A moment bootstrap for the t–J model on the square lattice at n = 1/4

Spin-½ electrons move on an infinite two-dimensional lattice, and the operators c are projected so that no site is doubly occupied. The bond vectors, in the lattice basis, are (1,0), (0,1). Each site has four bonds.

  H = Σ_bonds [−t T_ij + J(S_i·S_j − (1/4) n_i n_j)],

with T_ij = Σ_σ (c†_iσ c_jσ + h.c.), n_i = n_i↑ + n_i↓ and S_i the spin at i. Here t = 1 and J = 1.5. There are n = 1/4 electrons per site, and e is the ground-state energy per site. Which families of operators raise the lower bound on e most?

Bounds on e are rounded outwards (lower ones down, upper ones up), and a tiny safety margin can shift even round values. Gaps and percentages come from the rounded bounds.

For any operators O_a, the matrix ⟨O_a† O_b⟩ is positive semidefinite. The expectation values (moments) of a ground state averaged over the symmetries of H obey this. So the least energy of all symmetric moments that do, and that have the given density, is a lower bound, which a sum of squares certifies. Sites are named by position, so 10 is the site at (1,0). The equation of motion
  [c↑(11), H] = −[c↑(01) + c↑(10) + c↑(12) + c↑(21)] − 0.375 [n(01) + n(10) + n(12) + n(21)] c↑(11) + 0.75([S(01) + S(10) + S(12) + S(21)]·σ c(11))↑ + 0.5 n(11) [c↑(01) + c↑(10) + c↑(12) + c↑(21)] − (S(11)·σ [c(01) + c(10) + c(12) + c(21)])↑
suggests which O to try, with σ the Pauli matrices.

Positive density matrices on single bonds, kept throughout, give e ≥ −1.0001. At that optimum the amplitudes g = ⟨c†_i↑ c_j↑⟩ around a site have Σg² = 4 × 0.125² ≈ 0.063, within Pauli's limit ⟨n↑⟩(1 − ⟨n↑⟩) = 0.125 × 0.875 ≈ 0.109. Operators are taken from windows: those of radius 0 to 6, counted in bonds, around the site 00 hold 1, 5, 13, 25, 41, 61 and 85 sites. Taking as O every c_i and c†_i in the largest window gives −0.9510. That optimum has Σg² = 4 × 0.100² ≈ 0.040. The site is empty, spin up or spin down with probabilities 0.750, 0.125 and 0.125, and Cauchy–Schwarz limits Σg² to 0.750 × 0.125 ≈ 0.094. With windows of radius 0, 1, 2, 3, 5 and 6 this bound is −1.0001, −1.0001, −0.9645, −0.9584, −0.9523 and −0.9510.

Upper bounds come from trial states. Uncorrelated sites, filled at random, have energy −3/64. A Fermi sea with one fixed spin direction on each site (a net spin of 0.12 per site) gives e ≤ −0.6563. Separate strips holding 7/8 of the bonds, in matrix-product states of bond dimension 120, give e ≤ −0.7331. A gap is the distance from a lower bound to −0.7331, relative to the energy −3/64 + 0.7331 ≈ 0.6862 gained over the uncorrelated sites.

Each round now tries every remaining family and keeps the best. One-site operators fill the window of radius 3, and the others that of radius 2, which has 16 bonds. Here a pair i, j is a bond; a triple i, j, k is any three connected sites; l is two bonds from i; ñ_i = n_i − 2/3. Adjoints and all spin components are included. The 4-site ρ is the density matrix of the sites 00 01 10 11. A ground state also has ⟨[H, O]⟩ = 0, which is tried for number-conserving O of low degree whose equation needs no new moments. Each entry is the rise of the rounded lower bound, in percent of the distance 0.2179 from −0.9510 to the upper bound, and 0 stands for anything under 0.05.
family | new moments at first | round 1 | round 2 | round 3 | round 4 | round 5
{n_i, S_i, c†_i c_j} | 99 | 13.0 | 10.3 | 0.1 | 0.1 | 0
c_i c_j | 24 | 0 | 0 | 0 | 0 | 0
ñ_i c_j | 104 | 3.2 | 15.4 | kept | kept | kept
S_i c_j | 135 | 39.8 | kept | kept | kept | kept
ñ_i ñ_j | 14 | 0 | 0 | 0 | 0 | 0
c_i c_j c_k | 264 | 0 | 0 | 0.6 | 0.1 | 0.4
c_i c_l | 61 | 0 | 0 | 0 | 0 | 0
ñ_i c_l | 205 | 0.5 | 1.0 | 1.0 | 1.2 | kept
S_i c_l | 279 | 1.5 | 6.8 | 2.3 | kept | kept
4-site ρ | 24 | 9.4 | 5.1 | 1.1 | 0.2 | 0.2
⟨[H, O]⟩ = 0 | 0 | no equations | no equations | no equations | no equations | no equations
Once S_i c_j is in, the gain from ñ_i c_j grows from 3.2% to 15.4%. Once S_i c_j is in, the gain from S_i c_l grows from 1.5% to 6.8%. Most of what {n_i, S_i, c†_i c_j} offered in round 2 is also supplied by ñ_i c_j.

In the ladder each row adds to those above it. The last columns are some uncertified means at one optimum. Sums and limits use their unrounded values.
added | moments | largest matrix | seconds for this solve alone | lower bound | gap | T_ij | S_i·S_j | n_i n_j | Σg² | its Cauchy–Schwarz limit
bonds only | 4 | 2 | <0.1 | −1.0001 | 39% | 0.500 | 0.000 | 0.000 | 0.063 | 0.094
c_i | 51 | 85 | 0.1 | −0.9510 | 32% | 0.402 | −0.037 | 0.049 | 0.040 | 0.094
S_i c_j | 186 | 117 | 0.8 | −0.8643 | 19% | 0.368 | −0.026 | 0.066 | 0.034 | 0.094
ñ_i c_j | 334 | 149 | 2 | −0.8307 | 14% | 0.356 | −0.026 | 0.052 | 0.032 | 0.094
S_i c_l | 794 | 201 | 7 | −0.8257 | 13% | 0.361 | −0.023 | 0.047 | 0.033 | 0.094
ñ_i c_l | 1224 | 253 | 18 | −0.8230 | 13% | 0.362 | −0.022 | 0.044 | 0.033 | 0.094
c_i c_j c_k | 1433 | 253 | 18 | −0.8222 | 13% | 0.363 | −0.021 | 0.043 | 0.033 | 0.094
all the others at once | 1594 | 253 | 21 | −0.8218 | 13% | 0.363 | −0.021 | 0.044 | 0.033 | 0.094

From the bound −0.8222 after round 5, leaving out S_i c_j costs 0.0994; c_i costs 0.0708; ñ_i c_j costs 0.0233; S_i c_l costs 0.0044; ñ_i c_l costs 0.0032; c_i c_j c_k costs 0.0008.

The gap 0.0887 of the best bound splits among the terms of H by the difference of their uncertified means:
term | coefficient per site | mean in the bound | in the best trial state | part of the gap
T_ij | −2 | 0.363 | 0.324 | 0.078
S_i·S_j | 3 | −0.021 | −0.017 | 0.012
n_i n_j | −0.75 | 0.044 | 0.045 | −0.001

Result: −0.8218 ≤ e ≤ −0.7331, a gap of 13%. The best mean-field energy found, −0.6563, is too high by 0.0768 to 0.1655.